Temple's bound with a proved gap for a 16-site piece of the square lattice in the Hubbard model

The sites, with one orbital each, lie on a square grid:

         1   2   3
     4   5   6   7
 8   9      10  11  12
13  14          15  16

The 20 nearest-neighbour bonds are 1–2–3, 4–5–6–7, 8–9, 10–11–12, 13–14, 15–16, 1–5, 2–6, 3–7, 4–9, 6–10, 7–11, 8–13, 9–14, 11–15 and 12–16. The Hamiltonian is H = −t Σ hᵢⱼ + U Σ nᵢ↑nᵢ↓, where hᵢⱼ = Σσ (c†ᵢσ cⱼσ + h.c.) hops along a bond. Here t = 1 and U = 2, so energies are in units of t.

With four electrons and total spin 0, this finite lattice model has 5,440 multiplets, with energies E₀ ≤ E₁ ≤ …. We bound E₀ from both sides, using only products of the Hamiltonian with vectors.

Bounds are rounded outwards: lower ones (including Temple's ρ) down, and upper ones (the mean energies) up. Differences and percentages come from the printed numbers.

Temple's inequality says that a state with mean energy m and variance σ² gives E₀ ≥ m − σ²/(ρ − m), provided that m < ρ ≤ E₁. It follows from ⟨(H − E₀)(H − ρ)⟩ ≥ 0. A Ritz value for E₁ is an upper bound, so it can't serve as ρ. But the repulsion is positive, so no level Eⱼ falls as U grows, and at U = 0 all are known. The one-electron levels are ±2.8129, ±2.2150, ±2.0436, ±1.2994, ±0.9727, ±0.6088 and 0 (four times). Listing their occupations from the lowest up, the free singlets begin:

level | occupations | energy
E₀ | 22 | −10.0558
E₁ | 211 | −9.8844
E₂ | 202 | −9.7130
E₃ | 121 | −9.2865
E₄ | 2101 | −9.1402
E₅ | 112 | −9.1151

The free E₁ gives ρ = −9.885, but at U = 2 the best trial state has m = −9.6528231, which is above it. So start from E₃ ≥ −9.287 and raise U in steps, with the start and the steps planned from the numerical low spectrum up to the final U. Eⱼ ≥ x means that at most j levels lie below x, so finding i of them in a window under x leaves at most j − i below the window, there and at all larger U. Residuals verify each value to 10⁻⁴ (0.04 s in all, without the planning).

U | known | eigenvalues found below that | conclusion
1.55 | E₃ ≥ −9.287 | −9.2913 | E₂ ≥ −9.292
2 | E₂ ≥ −9.292 | −9.3887 | E₁ ≥ −9.389

So ρ = −9.389 is valid at U = 2, whereas such a chain from E₂ is estimated to end near −9.73. The trial states are Lanczos vectors grown from the free ground singlet, which has Σ⟨nᵢ↑nᵢ↓⟩ = 0.0054 + 0.0151 + 0.0044 + 0.0139 + 0.0207 + 0.0487 + 0.0255 + 2×0.0157 + 0.0476 + 0.0095 + 0.0470 + 2×0.0061 + 0.0103 + 0.0030 = 0.2947, and so m ≈ −10.0558 + 2×0.2947. The tridiagonal matrix begins with −9.47, −2.10, −2.32, 1.36, 1.42 on its diagonal and 0.98, 2.83, 4.23, 6.61 beside it. Lehmann's bound is Temple's for the vector of the same Krylov space that makes it highest. Widths are shares of the 0.187 that m gains in all.

Lanczos steps | m ≥ E₀ | σ² | ρ − m | Temple | width | Lehmann | width
0 | −9.466 | 0.965 | 0.077 | −22.0 | 6703% | −22.0 | 6703%
1 | −9.595 | 0.136 | 0.206 | −10.26 | 356% | −10.18 | 313%
2 | −9.616 | 0.0615 | 0.227 | −9.89 | 147% | −9.80 | 98%
3 | −9.624 | 0.0403 | 0.235 | −9.80 | 94% | −9.709 | 45%
4 | −9.631 | 0.0316 | 0.242 | −9.77 | 74% | −9.680 | 26%
6 | −9.6417 | 0.0221 | 0.2527 | −9.730 | 47% | −9.662 | 11%
8 | −9.6489 | 0.01066 | 0.2599 | −9.690 | 22% | −9.6569 | 4.3%
10 | −9.6514 | 0.00282 | 0.2624 | −9.663 | 6.2% | −9.6544 | 1.6%
12 | −9.65206 | 0.00115 | 0.26306 | −9.6565 | 2.4% | −9.6532 | 0.61%
15 | −9.65258 | 0.000593 | 0.26358 | −9.6549 | 1.2% | −9.65287 | 0.16%
20 | −9.652812 | 0.000044 | 0.263812 | −9.65298 | 0.090% | −9.652825 | 0.0070%
25 | −9.6528231 | 0.00000103 | 0.2638231 | −9.652828 | 0.0026% | −9.652824 | 0.00048%

Taking E₀ ≈ −9.6528231, after four steps the upper bound is off by 0.022 and Temple's by 0.12. The inequality allows the admixed states to sit at ρ, 0.264 above E₀, while their typical excitation energy σ²/(m − E₀) is 0.0316/0.022 ≈ 1.4. Temple's last bound is −9.652828, and Lehmann's best gives −9.652824 ≤ E₀ ≤ −9.6528231. This singlet is nondegenerate, with the next at least 0.2638231 higher.